³⁸Ar in the d3/2–f7/2 shell model with pairing and quadrupole forces

³⁸Ar is modelled as two protons and four neutrons outside an inert ³²S core, in the finite basis of the orbits 0d3/2 and 0f7/2 at ε = 0 and 2.9 MeV. They interact only through isovector pairing of time-reversed states, with G = 0.5 MeV (so that a J = 0 pair in one orbit gains (j + ½)G), and the force −0.15 MeV·(r₁r₂/b²)² P₂(cos θ₁₂) between distinct nucleons, for oscillator orbitals of length b. Bound the ground-state energy E, the lowest of 2,944 levels.

Bounds are rounded outwards (lower ones down, upper ones up). Gaps come from the printed numbers.

Diagonal elements of the interaction V, in MeV:
d3/2–d3/2, J = 0…3: −1.37, −0.07, 0.22, −0.07
d3/2–f7/2, J = 2…5: −0.34, 0.11, 0.29, −0.16 (T = 0) and −0.34, 0.11, 0.29, −0.16 (T = 1)
f7/2–f7/2, J = 0…7: −2.72, −0.59, −0.34, −0.03, 0.24, 0.38, 0.24, −0.34
Between J = 0 pairs in d3/2, f7/2, V ≈ [−1.37, −1.41; −1.41, −2.72].

Average over all determinants of protons (d3/2)², neutrons (d3/2)⁴. Pair counts times means of the unrounded V, isospin 0 then 1, are 5·(−0.073) + 10·(−0.044) for d3/2–d3/2. With Σε = 0, this centroid gives E ≤ −0.80.

H is the sum over 15 pairs of V + (ε₁ + ε₂)/5, whose lowest eigenvalues, with their (J, T), are at least −2.883 (0⁺, 1), −0.074 (1⁺, 0), −0.074 (3⁺, 0) and −0.048 (0⁺, 1). So E ≥ 15·(−2.883) ≥ −43.25. By Yang's bound one pair state holds at most 6·20/(2·24) = 5/2 pairs, so filling the multiplets gives E ≥ (15/2)·(−2.883) + (15/2)·(−0.074) ≥ −22.18.

Minimizing ⟨H⟩ over two-body density matrices that obey necessary conditions gives a lower bound. Coupled to good angular momentum, the matrix has 24 entries, with ⟨T²⟩ ≥ 2. D, Q and G require ⟨O†O⟩ ≥ 0 for O = aa, a†a† and a†a, and T1 and T2 require ⟨O†O + OO†⟩ ≥ 0 for a†a†a† and a†a†a, in blocks labelled by the rank, parity and isospin of O. Where a row's optimum clearly violates a block not yet imposed, one is named. The last row gives up isospin averaging, to fix exactly Z = 2 valence protons.
conditions | blocks, largest size | E ≥ | gap | violated eigenvalue | time
D | 16, 2 | −43.25 | 1432% | G(1⁺, 0): −1.4 | 10 ms
DQ | 32, 2 | −43.25 | 1432% | G(1⁺, 0): −1.4 | 30 ms
DG | 40, 2 | −4.23 | 24% | T2(5/2⁺, 1/2): −0.027 | 30 ms
DQG | 56, 2 | −4.23 | 24% | T2(5/2⁺, 1/2): −0.027 | 30 ms
+T1 | 89, 7 | −4.23 | 24% | T2(5/2⁺, 1/2): −0.027 | 60 ms
+T2 | 128, 20 | −3.77 | 7.2% | – | 0.2 s
+sharp Z | 142, 40 | −3.69 | 4.3% | – | 1 s
From above, Hartree–Fock (60 ms) gives −1.33 and diagonalization in the better parity sector (1,476 states, 30 ms) gives −3.57. So −3.69 ≤ E ≤ −3.57 MeV, with the lower bound from the +sharp Z row, whose own certificate isn't printed. Gaps to that upper bound are shares of 2.77 MeV, the trial state's gain below the centroid.

In the trial state, the DQG certificate's squares make up its gap of 0.66 MeV (D 64%, G 36%). Of its 24 G blocks, these matter most. Listed, from unrounded values, are the lowest eigenvalue at the DQ optimum, the MeV lost if the block is dropped, its squares' value in the trial state, and the main transitions in its leading square.
block | eigenvalue | loss | value | transitions
(3⁺, 0) | −1.40 | 1.3 | 0.02 | 61% f7/2→f7/2, 39% d3/2→d3/2
(1⁺, 0) | −1.40 | 1.1 | 0.01 | 94% f7/2→f7/2, 6% d3/2→d3/2
(2⁻, 0) | −1.05 | 1.0 | 0.01 | 94% f7/2→d3/2, 6% d3/2→f7/2
(5⁻, 0) | −1.05 | 0.98 | 0.03 | 93% f7/2→d3/2, 7% d3/2→f7/2
(4⁻, 0) | −1.05 | 0.48 | 0.07 | 87% f7/2→d3/2, 13% d3/2→f7/2
(3⁻, 0) | −1.05 | 0.32 | 0.06 | 85% f7/2→d3/2, 15% d3/2→f7/2
(7⁺, 0) | −0.80 | 0.31 | 0.01 | 100% f7/2→f7/2
(2⁻, 1) | −0.17 | 0.019 | 0.03 | 99% f7/2→d3/2

The orbits' occupations (uncertified), and the number of pairs in the fullest J = 0 isotriplet, with I the total spin:
optimum | d3/2 | f7/2 | pairs | ⟨I²⟩
DQ | 2.79 | 3.21 | 15.00 | −243.9
DQG | 4.39 | 1.61 | 2.77 | 0.0
+T1 | 4.39 | 1.61 | 2.77 | 0.0
+T2 | 4.85 | 1.15 | 2.69 | 0.1
Hartree–Fock | 6.00 | 0 | 2.00 | 3.0
diagonalization | 5.18 | 0.82 | 2.64 | 0

Neighbouring nuclei, with the same H, have these two lower bounds and upper bound:
nucleus | DQG | +T2, proton number fixed exactly | E ≤
³⁶Ar | −4.53 | −4.46 | −4.42
³⁷Ar | −4.61 | −4.36 | −2.93
³⁸Ar | −4.23 | −3.69 | −3.57
³⁹Ar | −3.46 | −2.41 | −0.33
⁴⁰Ar | −2.23 | −0.54 | −0.42
Removing a neutron from ³⁸Ar changes E by −0.79 to 0.76 MeV. E(³⁷Ar) + E(³⁹Ar) − 2E(³⁸Ar) is between 0.37 and 4.12, so ³⁸Ar lies below its neighbours' mean.